Temple and Lehmann bounds for the exponential well in two dimensions, |m| = 1

In the continuum in two dimensions, H = −∇² + V(r) (ħ = 1, mass ½), with V(r) = −25e^(−r). Bound the lowest level E with |m| = 1, using N-term polynomials in r times r^(3/2) e^(−2r) or in r² times r^(3/2) e^(−r²) as reduced radial functions. Errors are relative to the binding energy.

Bounds are rounded outwards (lower ones down, upper ones up), and Temple's parameter ρ is rounded down. Errors and the gap come from the printed numbers.

Temple's bound, E ≥ ⟨H⟩ − σ²/(ρ − ⟨H⟩) with σ² = ⟨H²⟩ − ⟨H⟩², follows from (H − E)(H − ρ) ≥ 0. It needs a ρ above ⟨H⟩ and no higher than the rest of this sector's spectrum. Interval arithmetic shows V + 0.75/r² ≥ −0.829 + 0.237276/sinh²(0.78r) − 14.99712084 sech²(0.78r). That Pöschl–Teller potential, a constant plus α²s(s − 1)/sinh²(αr) − α²b(b + 1) sech²(αr) with α = 0.78, s = 1.3 and b = 4.49, adds −α²(b − s − 2n)² to that constant for n nodes. It therefore has its second level at −0.829 − (0.78·1.19)² ≈ −1.691, so take ρ = −1.7. For reference, node counting gives −6.469406 < E < −6.469405. The tables give the N-term Ritz upper bound, that state's variance and Temple bound, and Lehmann's lower bound. Brackets give errors from the middle of the node count's interval.

For u = r^(3/2) e^(−2r), Hu/u = 6/r − 4 − 25e^(−r). ⟨1/r⟩ = 4/3 ≈ 1.333333 and ⟨e^(−r)⟩ = 0.4096, so ⟨H⟩ ≈ −6.24000. The square is 36/r² − 48/r + 16 − 300e^(−r)/r + 200e^(−r) + 625e^(−2r), so ⟨H²⟩ ≈ 96.000 − 64.000 + 16.000 − 204.800 + 81.920 + 123.457 ≈ 48.577 and σ² ≈ 9.639. Temple subtracts 9.639/4.540 ≈ 2.123.
With u normalized and ru added, the matrices of 1, H and H² are S ≈ [[1, 1], [1, 1.25]], H ≈ [[−6.24, −6.192], [−6.192, −6.192]] and G ≈ [[48.5768, 35.2005], [35.2005, 39.7231]]. From the unrounded entries, Ritz's equation is λ² + 6.43200λ + 1.18886 ≈ 0. Lehmann's bound, the best Temple bound in the span, is the root below ρ of det(G − ρH − λ(H − ρS)), here λ² − 38.1005λ − 291.590 ≈ 0.
N | Ritz | its σ² | its Temple bound | Lehmann
1 | −6.24 (3.5%) | 9.64 | −8.37 (29%) | −8.37 (29%)
2 | −6.24 (3.5%) | 10.47 | −8.55 (32%) | −6.533 (0.98%)
3 | −6.404 (1.0%) | 2.09 | −6.85 (5.9%) | −6.519 (0.77%)
4 | −6.4632 (0.096%) | 0.0996 | −6.485 (0.24%) | −6.482 (0.19%)
6 | −6.46846 (0.015%) | 0.156 | −6.502 (0.50%) | −6.4763 (0.11%)
8 | −6.46930 (0.0016%) | 0.0104 | −6.4715 (0.032%) | −6.46974 (0.0052%)
At N = 8 (60 ms), the Ritz state's innermost 1% of probability carries 75% of σ², and its outermost 1% carries 5%. The node count's ρ = −1.48 would take Lehmann's bound to −6.46960 (0.0030%).

For u = r^(3/2) e^(−r²), Hu/u = 8 − 4r² − 25e^(−r). ⟨r²⟩ = 1 and ⟨e^(−r)⟩ ≈ 0.412954, so ⟨H⟩ ≈ −6.32385. The square is 64 − 64r² + 16r⁴ − 400e^(−r) + 200r²e^(−r) + 625e^(−2r), so ⟨H²⟩ ≈ 64.000 − 64.000 + 24.000 − 165.182 + 65.423 + 117.901 ≈ 42.142 and σ² ≈ 2.151. Temple subtracts 2.151/4.624 ≈ 0.4652.
Adding r²u gives S ≈ [[1, 1], [1, 1.5]], H ≈ [[−6.32385, −6.17789], [−6.17789, −6.09551]] and G ≈ [[42.1421, 41.4864], [41.4864, 43.7944]]. From the unrounded entries, Ritz's equation is λ² + 6.45099λ + 0.761450 ≈ 0. Lehmann's is λ² + 3.17206λ − 24.4630 ≈ 0.
N | Ritz | its σ² | its Temple bound | Lehmann
1 | −6.32 (2.3%) | 2.15 | −6.79 (5.0%) | −6.79 (5.0%)
2 | −6.33 (2.2%) | 2.09 | −6.79 (5.0%) | −6.79 (5.0%)
3 | −6.450 (0.30%) | 0.605 | −6.58 (1.7%) | −6.559 (1.4%)
4 | −6.4546 (0.23%) | 0.474 | −6.555 (1.3%) | −6.545 (1.2%)
6 | −6.4664 (0.046%) | 0.156 | −6.500 (0.47%) | −6.497 (0.43%)
8 | −6.46849 (0.014%) | 0.0667 | −6.483 (0.21%) | −6.482 (0.19%)
At N = 8 (1.3 s), the Ritz state's innermost 1% of probability carries 43% of σ², and its outermost 1% carries 7%.

With ρ = −1.7, the tables give at best −6.46974 ≤ E ≤ −6.46930, a gap of 0.0068%.